Anticommuting sets for ten Pauli strings on four qubits

Each site has a spin ½ with Pauli matrices X, Y, Z, and a string is a product of these. Enclose the lowest eigenvalue E₀ of
  (a) H = X₃ + X₁X₃ + Y₁Z₄ − X₂Z₃ − X₂X₄ − Z₂X₄ − X₃Z₄ + Z₃Z₄ + X₁Z₂X₃ − Z₂Z₃Y₄
  (b) H = 2X₃ − X₁X₃ − Y₁Z₄ + 2X₂Z₃ + 3X₂X₄ − 3Z₂X₄ + 3X₃Z₄ − Z₃Z₄ + X₁Z₂X₃ − 3Z₂Z₃Y₄

Bounds are rounded outwards (lower ones down, upper ones up). Percentages come from the rounded numbers as printed.

(a) Giving each term its own lowest eigenvalue, E₀ ≥ −10. These terms anticommute:
  X₃ with X₂Z₃, Z₃Z₄, Z₂Z₃Y₄
  X₁X₃ with Y₁Z₄, X₂Z₃, Z₃Z₄, Z₂Z₃Y₄
  Y₁Z₄ with X₂X₄, Z₂X₄, X₁Z₂X₃, Z₂Z₃Y₄
  X₂Z₃ with Z₂X₄, X₃Z₄, Z₂Z₃Y₄
  X₂X₄ with Z₂X₄, X₃Z₄, Z₃Z₄, X₁Z₂X₃
  Z₂X₄ with X₃Z₄, Z₃Z₄, Z₂Z₃Y₄
  X₃Z₄ with Z₃Z₄
  Z₃Z₄ with X₁Z₂X₃, Z₂Z₃Y₄
  X₁Z₂X₃ with Z₂Z₃Y₄
A sum Σ aP of mutually anticommuting strings squares to Σ a², so it is at least −√(Σ a²). Splitting the terms into such groups,
  X₁X₃ − X₂Z₃ ≥ −√(1 + 1) = −√2
  X₁Z₂X₃ + Y₁Z₄ − Z₂Z₃Y₄ ≥ −√(1 + 1 + 1) = −√3
  −X₂X₄ − Z₂X₄ − X₃Z₄ + Z₃Z₄ ≥ −√(1 + 1 + 1 + 1) = −2
  X₃ ≥ −1
and E₀ ≥ −3 − √2 − √3 ≥ −6.1463.

Putting a = ⟨P⟩ gives Σ⟨P⟩² ≤ 1 on any such set. These inequalities can be added with weights, even where the sets overlap. The weighted sets
  2 × {Y₁Z₄, X₂X₄, X₁Z₂X₃}
  3 × {X₂X₄, Z₂X₄, X₃Z₄, Z₃Z₄}
  2 × {X₃, X₂Z₃, Z₂Z₃Y₄}
  1 × {X₁X₃, X₂Z₃, Z₂Z₃Y₄}
  1 × {X₁X₃, Y₁Z₄, Z₂Z₃Y₄}
add up to 2⟨X₃⟩² + 2⟨X₁X₃⟩² + 3⟨Y₁Z₄⟩² + 3⟨X₂Z₃⟩² + 5⟨X₂X₄⟩² + 3⟨Z₂X₄⟩² + 3⟨X₃Z₄⟩² + 3⟨Z₃Z₄⟩² + 2⟨X₁Z₂X₃⟩² + 4⟨Z₂Z₃Y₄⟩² ≤ 9. By Cauchy–Schwarz, with each squared coupling divided by its coefficient in that sum,
  ⟨H⟩² ≤ 9·(1/2 + 1/2 + 1/3 + 1/3 + 1/5 + 1/3 + 1/3 + 1/3 + 1/2 + 1/4) = 651/20,
so E₀ ≥ −5.7053.

For an upper bound, take these blocks side by side (unnormalized, with Z = 1 on ↑):
  2|↑⟩ + (2 + i)|↓⟩ on site 1, with ⟨X₁⟩ = 8/9, ⟨Y₁⟩ = 4/9
  (2 − i)|↑↑↑⟩ + 7|↑↑↓⟩ + (−2 − i)|↑↓↑⟩ − 5|↑↓↓⟩ + |↓↑↑⟩ + 2|↓↑↓⟩ − |↓↓↑⟩ on sites 2, 3 and 4, with ⟨X₃⟩ = −13/15, ⟨Z₄⟩ = −11/15, ⟨X₂Z₃⟩ = 14/45, ⟨X₂X₄⟩ = 16/45, ⟨Z₂X₃⟩ = −37/45, ⟨Z₂X₄⟩ = 22/45, ⟨X₃Z₄⟩ = 31/45, ⟨Z₃Z₄⟩ = −14/45, ⟨Z₂Z₃Y₄⟩ = 4/15
A term's mean is the product of its parts' means in the blocks. This gives ⟨H⟩ = −13/15 + (8/9)·(−13/15) + (4/9)·(−11/15) − 14/45 − 16/45 − 22/45 − 31/45 − 14/45 + (8/9)·(−37/45) − 4/15 = −2072/405 ≤ −5.1160.

Hence −5.7053 ≤ E₀ ≤ −5.1160, a gap of 12% of the trial energy's depth below the spectrum's mean (at 0). Numerically (uncertified) E₀ ≈ −5.2544, so the lower bound has 77% of the slack. In the numerical ground state the sets have Σ⟨P⟩² ≈ 0.86, 0.90, 0.92, 0.82, 0.85. Equality in the bound would need, among other things, ⟨Z₃Z₄⟩ ≈ −0.53, ⟨X₂Z₃⟩ ≈ 0.53 and ⟨Z₂Z₃Y₄⟩ ≈ 0.39, where that state has −0.32, 0.38 and 0.26.

(b) Term by term, E₀ ≥ −20. Grouping the terms,
  2X₃ + 2X₂Z₃ − 3Z₂Z₃Y₄ ≥ −√(4 + 4 + 9) = −√17
  X₁Z₂X₃ − Y₁Z₄ ≥ −√(1 + 1) = −√2
  3X₂X₄ − 3Z₂X₄ + 3X₃Z₄ − Z₃Z₄ ≥ −√(9 + 9 + 9 + 1) = −2√7
  −X₁X₃ ≥ −1
and E₀ ≥ −1 − √2 − 2√7 − √17 ≥ −11.8289.

The weighted sets
  1 × {Y₁Z₄, X₂X₄, X₁Z₂X₃}
  10 × {X₂X₄, Z₂X₄, X₃Z₄, Z₃Z₄}
  6 × {X₃, X₂Z₃, Z₂Z₃Y₄}
  2 × {X₁X₃, X₂Z₃, Z₂Z₃Y₄}
  1 × {X₁X₃, Y₁Z₄, Z₂Z₃Y₄}
  2 × {Y₁Z₄, X₁Z₂X₃, Z₂Z₃Y₄}
add up to 6⟨X₃⟩² + 3⟨X₁X₃⟩² + 4⟨Y₁Z₄⟩² + 8⟨X₂Z₃⟩² + 11⟨X₂X₄⟩² + 10⟨Z₂X₄⟩² + 10⟨X₃Z₄⟩² + 10⟨Z₃Z₄⟩² + 3⟨X₁Z₂X₃⟩² + 11⟨Z₂Z₃Y₄⟩² ≤ 22. By Cauchy–Schwarz,
  ⟨H⟩² ≤ 22·(4/6 + 1/3 + 1/4 + 4/8 + 9/11 + 9/10 + 9/10 + 1/10 + 1/3 + 9/11) = 3709/30,
so E₀ ≥ −11.1191.

For an upper bound, take these blocks side by side:
  3|↑⟩ + (−3 + i)|↓⟩ on site 1, with ⟨X₁⟩ = −18/19, ⟨Y₁⟩ = 6/19
  (1 − i)|↑↑↑⟩ + 2|↑↑↓⟩ + (1 − i)|↑↓↑⟩ − 2|↑↓↓⟩ − 6|↓↑↑⟩ + (1 + 2i)|↓↑↓⟩ + 6|↓↓↑⟩ + (−3 + 2i)|↓↓↓⟩ on sites 2, 3 and 4, with ⟨X₃⟩ = −37/51, ⟨Z₄⟩ = 25/51, ⟨X₂Z₃⟩ = −16/51, ⟨X₂X₄⟩ = −10/17, ⟨Z₂X₃⟩ = 11/17, ⟨Z₂X₄⟩ = 8/17, ⟨X₃Z₄⟩ = −31/51, ⟨Z₃Z₄⟩ = 4/51, ⟨Z₂Z₃Y₄⟩ = 28/51
This gives ⟨H⟩ = 2·(−37/51) − (−18/19)·(−37/51) − (6/19)·(25/51) + 2·(−16/51) + 3·(−10/17) − 3·(8/17) + 3·(−31/51) − 4/51 + (−18/19)·(11/17) − 3·(28/51) = −9941/969 ≤ −10.2590.

Hence −11.1191 ≤ E₀ ≤ −10.2590, a gap of 8.4% of the trial energy's depth below the spectrum's mean (at 0). Numerically E₀ ≈ −10.3852, so the lower bound has 85% of the slack. In the ground state the sets have Σ⟨P⟩² ≈ 0.78, 0.93, 0.95, 0.89, 0.85, 0.73. Equality in the bound would need, among other things, ⟨X₂Z₃⟩ ≈ −0.49, ⟨Z₂X₄⟩ ≈ 0.59 and ⟨Y₁Z₄⟩ ≈ 0.49, where that state has −0.30, 0.48 and 0.25.